The dipole moment μ_z of SiP from energy bounds alone

SiP has a bond of 2.08 Å, with z pointing from Si to P. Ĥ is the Coulomb Hamiltonian of 9 electrons (20 more are frozen) in 8 orbitals: 7σ² 8σ² 9σ² 3π³ of Hartree–Fock (ROHF) in cc-pVTZ, and the 3 virtual combinations closest to the STO-3G space. Its rounded integrals define a finite-basis problem, not the continuum one. Energies are in mEh, with totals counted from E(ROHF) = −629.621 Eh. The spin-averaged Fock levels are 7σ −792 (68% on P), 8σ −526 (58% on Si), 9σ −345 (54% on Si), 3π −322/−189, 4π 146/158 and 10σ 428 (56% on Si). Percentages are uncertified weights of orbitals on atoms and, below, of vectors in excitations i → a of the ROHF determinant (only the largest are listed).

ψ is the lowest of 588 ²B₂ states (in C₂v), and A is the dipole moment μ_z, Σqz over all charges q, about the centre of nuclear charge (in D). Operators are projected on these states. Enclose ⟨A⟩ in ψ from the concavity of the lowest energy of Ĥ + λA, using a sharp floor under the second level and these trial states, found anew at each λ in fixed orbitals: configuration interaction truncated by excitation rank. Bounds are rounded outwards. Widths are taken from the printed bounds; other table entries, intermediate steps and diagnostics use unrounded values.

As exceptions, the worked example's bounds on ⟨A⟩, its δ, each λ* and ratios quoted in the text come from the printed numbers. The Ritz bound U is rounded up, and Temple's L down.

Shell by shell, ROHF gives 3.444 (frozen electrons) − 2×1.739 (7σ) + 2×0.703 (8σ) + 2×1.327 (9σ) − 3×1.803 (3π) ≈ −1.38. A's spectrum lies between A₋ = −30.8 and A₊ = 42. With ψ as a trial state, the lowest ²B₂ level of Ĥ + λ(A + 1.4) obeys E₀(λ) ≤ E₀(0) + λ(⟨A⟩ + 1.4). So ⟨A⟩ is enclosed by a Ritz bound U ≥ E₀(0) and Temple's L = E − σ²/(β − E) ≤ E₀(±λ), where E and σ are a trial state's mean energy and spread. β is the second level (at λ = 0, 94% 3π → 4π) rounded down, and is proved by an untimed Cholesky factorization after lifting the lowest state. λ is in mEh per D.

CISDT (240 functions) has U = −56.6. At λ = 10, L = −62.53 − 45.554²/(140 + 62.53) ≈ −72.8, so ⟨A⟩ ≥ −1.4 + (−72.8 + 56.6)/10 ≈ −3.1. At λ = −20, L = −109.75 − 60.431²/(48 + 109.75) ≈ −132.9, so ⟨A⟩ ≤ −1.4 + (−56.6 + 132.9)/20 ≈ 2.5.
λ | E | σ | β | L | ⟨A⟩
−50 | −356.2 | 64.0 | −214 | −385.1 | ≤ 5.2
−20 | −109.7 | 60.4 | 48 | −132.9 | ≤ 2.5
−10 | −72.1 | 62.5 | 95 | −95.6 | ≤ 2.5
−5 | −61.7 | 60.0 | 112 | −82.4 | ≤ 3.8
0 | −56.7 | 55.6 | 126 | −73.7 | –
2 | −56.2 | 53.6 | 130 | −71.7 | ≥ −9.0
5 | −57.0 | 50.4 | 135 | −70.3 | ≥ −4.2
10 | −62.5 | 45.6 | 140 | −72.8 | ≥ −3.1
20 | −88.6 | 41.2 | 91 | −98.2 | ≥ −3.5
50 | −282.3 | 56.8 | −253 | −392.3 | ≥ −8.2

Summed over excited states, the uncertified curvature −E₀″(0) is χ = 2×3.04²/293 (78% 3π → 4π) + 2×1.22²/545 (38% 3π² → 4π²) + 2×6.04²/570 (68% 9σ → 10σ) + … ≈ 0.211. If the uncertainty δ = U − L(0) = 17.1 and χ stayed constant, ±λ would give a width of 2δ/λ + χλ, which is least, 5.4, at λ* = √(34.2/0.211) ≈ 13. Of the actual 5.6, rounding aside, about 59% comes from curvature, 36% from the errors of L and the rest from the error of U.

For each trial space, trying round λ in a range set by λ*, the excitation gap and A's spread, and with the width in units of 0.506, the distance from ROHF's −1.382 to the uncertified true −0.876:
trial | dimension | ms each | δ | λ* | best λ tried | lower | upper | width
ROHF | 1 | <0.1 | 460 | 66 | ±10 | A₋ | A₊ | 140
CIS | 10 | 0.2 | 460 | 66 | 20, −50 | −18 | 18 | 71
CISD | 73 | 0.2 | 34 | 18 | 20, −10 | −7 | 4 | 22
CISDT | 240 | 2 | 17 | 13 | 10, −20 | −3.1 | 2.5 | 11
CISDTQ | 462 | 7 | 1.2 | 3.4 | ±5 | −1.7 | −0.1 | 3.2
CISDTQ5 | 568 | 13 | 0.11 | 1.0 | ±1 | −1.09 | −0.66 | 0.85

From CISDT to CISDTQ5, δ shrinks 150-fold and the width 13-fold. The ROHF value, −1.382, is first excluded by CISDTQ5, and that proves that correlation in this space raises ⟨A⟩ by 0.29 to 0.73 D. ⟨A⟩ is negative, as CISDTQ is the first to prove, so that the P end is the negative one. Of the uncertified shift, 0.506, changes of occupation (chiefly 8σ −0.026, 9σ −0.026, 3π −0.064, 4π +0.100 and 10σ +0.027) supply 0.327. The other 0.179 is off-diagonal, A_pq times the density matrix, with its largest terms from 3π–4π (2×3.97×0.0416 ≈ 0.33), 9σ–10σ (2×4.10×(−0.0280) ≈ −0.23) and 3π–4π (2×3.55×0.0291 ≈ 0.21).

Varying Si–P, with new orbitals but λ kept near its best value above, CISDTQ5 gives:
Si–P | ROHF value | β − U | δ | λ | lower | upper
1.80 Å | −0.43 | 242 | 0.035 | ±0.5 | −0.28 | −0.05
2.08 Å | −1.38 | 184 | 0.11 | ±1 | −1.09 | −0.66
2.40 Å | −2.44 | 134 | 0.37 | ±2 | −2.10 | −1.16
2.80 Å | −3.44 | 98 | 1.1 | ±2 | −3.1 | −1.2
3.30 Å | −3.77 | 48 | 0.48 | ±1 | −2.8 | −1.2

So ⟨A⟩ falls at each step up to 2.40 Å.